Order of two Bloch levels at k = (1, 0, 0) in a face-centred orthorhombic lattice with space group Fmm2

A particle in the infinite continuum has H = −∇² + V, with

V = −1.5 C₁ − C₂
C₁ = cos x cos y cos z
C₂ = cos 2x sin 2z

The coordinates are the phases bᵢ·r of the conventional cell's reciprocal basis, so ∇² = ∂x² + 1.5∂y² + 0.5∂z², with energies in units of ħ²b₁²/2m. Reciprocal vectors G = (h, j, l) have integer entries that are all even or all odd, and |G|² = h² + 1.5j² + 0.5l².

At Bloch vector k = (1, 0, 0), sector A is even under (x, y, z) → (x, −y, z), and odd under (−x, y, z). Sector B is even under (−x, y, z) and (x, −y, z). Bound their lowest levels, E_A and E_B, and Δ = E_B − E_A.

Bounds are rounded outwards (lower ones down, upper ones up). Percentages, and bounds on Δ for this V, come from the printed numbers.

Term by term V ≥ −(1.5×1 + 1×1) = −2.5, and subdividing the cell proves V ≥ v = −2.18.

Sector A has symmetrized waves of kinetic energy 1, 3, 3, …, of which nine are needed.

function | kinetic energy t | mean square
f₁ = sin x | 1 | 1/2
f₂ = sin x sin 2z | 3 | 1/4
f₃ = sin 2x cos y sin z | 6 | 1/8
f₄ = sin 2x cos y cos z | 6 | 1/8
f₅ = sin 3x | 9 | 1/2
f₆ = sin x cos 4z | 9 | 1/4
f₇ = sin 2x cos y sin 3z | 10 | 1/8
f₈ = sin 3x sin 2z | 11 | 1/4
f₉ = sin 3x cos 4z | 17 | 1/4

C₁f₁ = (1/2) f₄
C₂f₁ = −(1/2) f₂ + (1/2) f₈
Vf₁ = 0.5 f₂ − 0.75 f₄ − 0.5 f₈
C₁f₂ = (1/4) f₃ + (1/4) f₇
C₂f₂ = −(1/4) f₁ + (1/4) f₅ + (1/4) f₆ − (1/4) f₉
Vf₂ = 0.25 f₁ − 0.375 f₃ − 0.25 f₅ − 0.25 f₆ − 0.375 f₇ + 0.25 f₉

So f₁ has energy θ = 1, and squared couplings (after normalization) w₂ = 0.5²/2 = 0.125, w₄ = 0.75²/4 = 0.140625 and w₈ = 0.5²/2 = 0.125. Orthogonal to f₁ and f₂, H ≥ t + v ≥ 3 − 2.18 = 0.82. So E = 0.819 is a lower bound if the Schur complement of H − E on f₁ and f₂ is nonnegative. Each other function lowers that by at most the product of its couplings over t + v − E, which leaves 1/2 × [[a, b], [b, c]], with
a = 0.181 − 0.140625/3.001 − 0.125/8.001 ≥ 0.1185
c = 1.0905 − (9/256)/3.001 − 0.09375/6.001 − (9/256)/7.001 − 0.03125/14.001 ≥ 1.0559
b = 0.25
As a > 0 and ac ≥ b², E_A ≥ 0.819. From above, f₁ + u f₂ has energy (1 + 0.5 u + 1.5 u²)/(1 + 0.5 u²), and u = −0.24 gives E_A ≤ 0.940.

Sector B starts at t = 1, 2, 2, …, of which ten are needed.

function | t | mean square
g₁ = cos x | 1 | 1/2
g₂ = cos y cos z | 2 | 1/4
g₃ = cos x cos 2z | 3 | 1/4
g₄ = cos x sin 2z | 3 | 1/4
g₅ = cos 2x cos y cos z | 6 | 1/8
g₆ = cos 2x cos y sin z | 6 | 1/8
g₇ = cos x cos 2y | 7 | 1/4
g₈ = cos x cos 2y cos 2z | 9 | 1/8
g₉ = cos 2x cos y sin 3z | 10 | 1/8
g₁₀ = cos 3x sin 2z | 11 | 1/4

C₁g₁ = (1/2) g₂ + (1/2) g₅
C₂g₁ = (1/2) g₄ + (1/2) g₁₀
Vg₁ = −0.75 g₂ − 0.5 g₄ − 0.75 g₅ − 0.5 g₁₀
C₁g₂ = (1/4) g₁ + (1/4) g₃ + (1/4) g₇ + (1/4) g₈
C₂g₂ = (1/2) g₆ + (1/2) g₉
Vg₂ = −0.375 g₁ − 0.375 g₃ − 0.5 g₆ − 0.375 g₇ − 0.375 g₈ − 0.5 g₉

Here θ = 1, and w₂ = 0.75²/2 = 0.28125, w₄ = 0.5²/2 = 0.125, w₅ = 0.75²/4 = 0.140625 and w₁₀ = 0.5²/2 = 0.125. Keeping g₁ and g₂, with E = −0.19 below 2 − 2.18:
a = 1.19 − 0.125/1.01 − 0.140625/4.01 − 0.125/9.01 ≥ 1.017
c = 1.095 − 0.0703125/1.01 − 0.0625/4.01 − 0.0703125/5.01 − (9/256)/7.01 − 0.0625/8.01 ≥ 0.982
b = −0.375
As a > 0 and ac ≥ b², E_B ≥ −0.19. From above, g₁ + u g₂ has energy (1 − 0.75 u + u²)/(1 + 0.5 u²), and u = 0.61 gives E_B ≤ 0.78.

So far −1.13 ≤ Δ ≤ −0.039, which already puts B lower. Now let P project on a sector's n functions of least kinetic energy, listed above or not. Ritz's upper bound ignores the rest. Schur's lower bound keeps the couplings to them, but lowers V to −2.18 among them. Aronszajn's lowers W = V + 2.18 ≥ 0 to WP(PWP)⁻¹PW, and also bounds the second level, which Temple's inequality needs.

sector | n | Ritz (upper) | Schur | Aronszajn | Temple | (upper − best lower)/splitting | time
A | 1 | 1.00 | 0.52 | 0.56 | no bound | 182% | 4 ms
A | 3 | 0.940 | 0.875 | 0.877 | 0.801 | 26% | 7 ms
A | 11 | 0.912 | 0.895 | 0.895 | 0.849 | 7.0% | 4 ms
A | 28 | 0.899204 | 0.899153 | 0.899153 | 0.898719 | 0.021% | 6 ms
A | 66 | 0.89915822 | 0.89915815 | 0.89915815 | 0.89915725 | 2.9×10⁻⁵% | 10 ms
B | 1 | 1.00 | −0.41 | −0.28 | no bound | 529% | 3 ms
B | 3 | 0.78 | 0.36 | 0.43 | no bound | 145% | 3 ms
B | 9 | 0.680 | 0.650 | 0.652 | 0.508 | 12% | 4 ms
B | 23 | 0.65764 | 0.65725 | 0.65726 | 0.65277 | 0.16% | 5 ms
B | 54 | 0.6573033 | 0.6572984 | 0.6572985 | 0.6571874 | 0.0020% | 7 ms

Hence −0.24185972 ≤ Δ ≤ −0.24185485, and B is lower. Among all the levels at this k (uncertified), E_A is band 2 and E_B is band 1.

First-order perturbation theory gives Δ = 0, missing the splitting. Second order gives 1 − 0.125/2 − 0.140625/5 − 0.125/10 ≈ 0.89688 for A, which is provably too low, by about 0.94% of |Δ|. For B it gives 1 − 0.28125/1 − 0.125/2 − 0.140625/5 − 0.125/10 ≈ 0.61563, which is provably too low, by about 17% of |Δ|.

By Hellmann–Feynman, ⟨C⟩ is a level's slope in that term's amplitude. Every term has mean 0 in f₁ and g₁. The means in the converged states are uncertified, and the last column is proved.

term | mean in state A | in state B | Δ without the term
C₁ | 0.04 | 0.32 | [−0.000001, 0.000001]
C₂ | 0.14 | 0.14 | [−0.243, −0.242]